Three charges: a moment bootstrap for the energy, and which identities to add

Particles 1, 2 and 3 move with masses 1, 1 and 0.25 and charges −1, −2 and 4, and their centre of mass is at rest. The distances of 1 and 2 from 3 are a and b, and from each other u. Throughout, ∇² stands for Σ∇ᵢ²/mᵢ and ∇f·∇g for Σ∇ᵢf·∇ᵢg/mᵢ, summed over the moving particles. E is the ground-state energy. In units with ħ = 1, in which the Coulomb energy of unit charges at unit distance is 1,
  H = −∇²/2 + V, with V = −4/a − 8/b + 2/u.
A large variational calculation gives E ≈ −7.28508 (computed), and the continuum starts at −6.4. The task is to prove a lower bound without a basis set.

The configurations are |a − b| ≤ u ≤ a + b. The cosines of the triangle's angles at 1, 2 and 3 are c₁ = (a² + u² − b²)/(2au), c₂ = (b² + u² − a²)/(2bu) and c = (a² + b² − u²)/(2ab). The lowest state is unique and has no nodes, so it is a function of a, b and u. With Δ = ∇²,
  |∇a|² = 5, |∇b|² = 5, |∇u|² = 2, ∇a·∇b = 4c, ∇a·∇u = c₁, ∇b·∇u = c₂, Δa = 10/a, Δb = 10/b, Δu = 4/u.

Let ψ be the lowest state, ⟨X⟩ the mean of X with weight |ψ|², and g = ∇ ln ψ. For any function f, ⟨f(H − E)⟩ = 0, which after integrating by parts reads
  ⟨f|g|²/2 + f(V − E) − Δf/4⟩ = 0.
For any vector field Y, integrating by parts gives
  ⟨Y·g + div Y/2⟩ = 0,
where div(h∇v) = ∇h·∇v + hΔv. Here Y and ∇f must stay bounded near the charges, have no jumps, and grow at most like a power, so that no boundary term is left. The bootstrap keeps a few of these identities, forgets that they come from a wave function, and allows any probability distribution of the configuration and of g that satisfies them. The bound is the lowest energy of any allowed distribution. An identity that this distribution already satisfies can't improve it alone. One that it violates may not either, if other distributions tie with it. To prove a bound, add the identities with multipliers, so that f and Y become sums, and κ multiplies the virial theorem, ⟨|g|²/2 − V′/2⟩ = 0, where V′ is the derivative of V with respect to a dilation, which multiplies each term by its degree in length. Completing the square in g gives
  ⟨f(V − E) − κV′/2 − Δf/4 + div Y/2 − |Y|²/(2(f + κ))⟩ ≤ 0, provided that f ≥ 0 and f + κ ≥ 0.
So if the function in these brackets is nowhere negative with E₀ in place of E, then (E − E₀)⟨f⟩ ≥ 0, and E ≥ E₀. “Proved” means that this was verified rigorously for all configurations by Bernstein subdivision. Proved bounds are rounded down, and the gaps and their percentages come from the bounds and E as printed. Limits are for ε → 0⁺, and a vanishing probability can still add to a mean that is large there. The distributions are rounded, so they meet even the kept identities only to within about 3% of their terms.

Each round scans a list of 30 simple identities for single additions, taking each f with its matching Y. It also looks for groups, by adding all the identities up to some degree and, if they gain, dropping the least useful in turn. It sets aside additions that gain too little, are numerically doubtful, or would bring more than 8 new identities or 20 in all. Of the rest it keeps the one with the largest estimate of ln(old gap/new gap)/(n + 1), even if another has a better bound. Here n is the number of identities added, and the gap is to the computed E. Any other additions shown are picked afterwards, and only if their bounds are worse and don't nearly tie. The tests on the distributions also come afterwards, and play no part in the choice.

Start with (1), (2) and (3):
  (1) f = 1: ⟨|g|²⟩/2 − 4⟨1/a⟩ − 8⟨1/b⟩ + 2⟨1/u⟩ − E = 0.
  (2) Y = ∇a: ⟨∇a·g⟩ + 5⟨1/a⟩ = 0.
  (3) Y = ∇b: ⟨∇b·g⟩ + 5⟨1/b⟩ = 0.
With f = 1 and Y = 0.8∇a + 1.6∇b, E ≥ −13.2 is proved, which leaves a gap of 5.9 to the computed E.
The allowed distribution with the lowest energy is about this one (computed), which no wave function has:
  probability 1 at a = 1, b = 1/ε + 1, u = 1/ε (particle 2 far away, in line on the same side of 3), with g = −0.8∇a − 1.6∇b
  probability 2.2ε at a = 1 + ε, b = ε, u = 1 (particle 2 at 3, in line on the same side of 3), with g = −0.8∇a − 1.6∇b
  probability 1.1ε at a = ε, b = 1 + ε, u = 1 (particle 1 at 3, in line on the same side of 3), with g = −0.8∇a − 1.6∇b

Round 1. Some of the candidate identities, tested on this distribution with E = −13.2:
  (4) f = u: ⟨u|g|²⟩/2 − ⟨1/u⟩ + 2 − 4⟨u/a⟩ − 8⟨u/b⟩ − E⟨u⟩ = 0.
    Here the left side tends to +∞.
  (5) Y = u∇a: ⟨u∇a·g⟩ + 5⟨u/a⟩ + ⟨c₁⟩/2 = 0.
    Here the left side tends to −∞.
  (6) Y = u∇b: ⟨u∇b·g⟩ + 5⟨u/b⟩ + ⟨c₂⟩/2 = 0.
    Here the left side tends to −∞.
  (7) Y = u∇u: ⟨u∇u·g⟩ + 3 = 0.
    Here the left side tends to −∞.
  (8) Y = b∇a: ⟨b∇a·g⟩ + 5⟨b/a⟩ + 2⟨c⟩ = 0.
    Here the left side tends to −∞.
  (9) Y = b∇b: ⟨b∇b·g⟩ + 15/2 = 0.
    Here the left side tends to −∞.
  (10) f = a: ⟨a|g|²⟩/2 − 5⟨1/a⟩/2 − 4 − 8⟨a/b⟩ + 2⟨a/u⟩ − E⟨a⟩ = 0.
    Here the left side is 13.1 − 5.3 − 4.0 − 17.6 + 0 + 13.2 ≈ −0.6.
  (11) Y = a∇b: ⟨a∇b·g⟩ + 5⟨a/b⟩ + 2⟨c⟩ = 0.
    Here the left side is −11.2 + 11.0 + 2.0 ≈ 1.8.
  (12) The virial theorem, from ⟨[H, G]⟩ = 0 for the generator G of dilations: ⟨|g|²⟩/2 − 2⟨1/a⟩ − 4⟨1/b⟩ + ⟨1/u⟩ = 0.
    Here the left side is 13.1 − 4.2 − 8.8 + 0 ≈ 0.1.
  (13) Y = a∇a: ⟨a∇a·g⟩ + 15/2 = 0.
    Here the left side is −10.4 + 7.5 ≈ −2.9.
  (14) Y = ∇u: ⟨∇u·g⟩ + 2⟨1/u⟩ = 0.
    Here the left side is −0.800 + 0 ≈ −0.800.
Adding identities to those kept so far would give (computed):
  (4), (5), (6), (7), (8), (9), (10) and (11): E ≥ −7.7
  (12): no gain (meaning under about 1% of what is left to gain)
  (10), (11) and (13): no gain
  (14): no gain
Keep (4), (5), (6), (7), (8), (9), (10) and (11). Leaving one of them out would give, for example (computed):
  (4), (5), (6), (7), (8), (10) and (11) alone: E ≥ −9.5
  (4), (5), (6), (7), (8), (9) and (10) alone: E ≥ −9.4
With f = 1 + 1.2a + 1.3933u and Y = (1.47 + 0.59b + 0.53u)∇a + (1.7 + 2.4a − 0.8b + 1.75u)∇b + 2.4u∇u, E ≥ −7.73 is proved, which leaves a gap of 0.44.

Round 2. Some of the candidate identities:
  (15) f = b: ⟨b|g|²⟩/2 − 5⟨1/b⟩/2 − 8 − 4⟨b/a⟩ + 2⟨b/u⟩ − E⟨b⟩ = 0.
  (16) Y = b∇u: ⟨b∇u·g⟩ + 2⟨b/u⟩ + ⟨c₂⟩/2 = 0.
  (17) f = b²: ⟨b²|g|²⟩/2 − 15/2 − 4⟨b²/a⟩ + 2⟨b²/u⟩ − 8⟨b⟩ − E⟨b²⟩ = 0.
  (18) Y = b²∇a: ⟨b²∇a·g⟩ + 5⟨b²/a⟩ + 4⟨bc⟩ = 0.
  (19) f = au: ⟨au|g|²⟩/2 − ⟨a/u⟩ − 5⟨u/a⟩/2 + 2⟨a⟩ − 8⟨au/b⟩ − 4⟨u⟩ − ⟨c₁⟩/2 − E⟨au⟩ = 0.
  (20) Y = au∇b: ⟨au∇b·g⟩ + 5⟨au/b⟩ + ⟨ac₂⟩/2 + 2⟨uc⟩ = 0.
  (21) Y = a²∇b: ⟨a²∇b·g⟩ + 5⟨a²/b⟩ + 4⟨ac⟩ = 0.
  (22) f = ab: ⟨ab|g|²⟩/2 − 5⟨a/b⟩/2 − 5⟨b/a⟩/2 − 8⟨a⟩ + 2⟨ab/u⟩ − 4⟨b⟩ − 2⟨c⟩ − E⟨ab⟩ = 0.
  (23) Y = ab∇a: ⟨ab∇a·g⟩ + 15⟨b⟩/2 + 2⟨ac⟩ = 0.
  (24) Y = ab∇b: ⟨ab∇b·g⟩ + 15⟨a⟩/2 + 2⟨bc⟩ = 0.
Adding identities to those kept so far would give (computed):
  (13): E ≥ −7.71
  (12): E ≥ −7.69
  (15): E ≥ −7.70
  (12), (14), (16), (17), (18), (19), (20) and (21): E ≥ −7.45
  (22), (23) and (24): E ≥ −7.60
Keep (12), (14), (16), (17), (18), (19), (20) and (21). Leaving one of them out would give, for example (computed):
  (14), (16), (17), (18), (19), (20) and (21) alone: E ≥ −7.49
  (12), (14), (16), (17), (18), (19) and (20) alone: E ≥ −7.48
With f = 1 + 0.99a + 1.036u + 0.31au + 0.03b², Y = (1.615 + 0.54b + 0.45u + 0.05b²)∇a + (2.182 + 2.2a − 0.47b + u − 0.08a² + 0.6au)∇b + (−0.83 − 0.5b + 2.85u)∇u and κ = 0.7, E ≥ −7.459 is proved, which leaves a gap of 0.17.

Round 3. Some of the candidate identities:
  (25) Y = a²∇a: ⟨a²∇a·g⟩ + 10⟨a⟩ = 0.
Adding identities to those kept so far would give (computed):
  (25): E ≥ −7.426
  (24): no gain
  (15): no gain
Keep (25). With f = 1 + 1.02a + 0.96u + 0.2685au + 0.042b², Y = (1.5682 + 0.6b + 0.35u + 0.04a² + 0.06b²)∇a + (2.084 + 2.2a − 0.45b + 0.97u − 0.12a² + 0.55au)∇b + (−0.8 − 0.5b + 2.8u)∇u and κ = 0.6, E ≥ −7.431 is proved, which leaves a gap of 0.15.

With 20 identities, the gap is 2.5% of the first one, and 16% of the binding energy.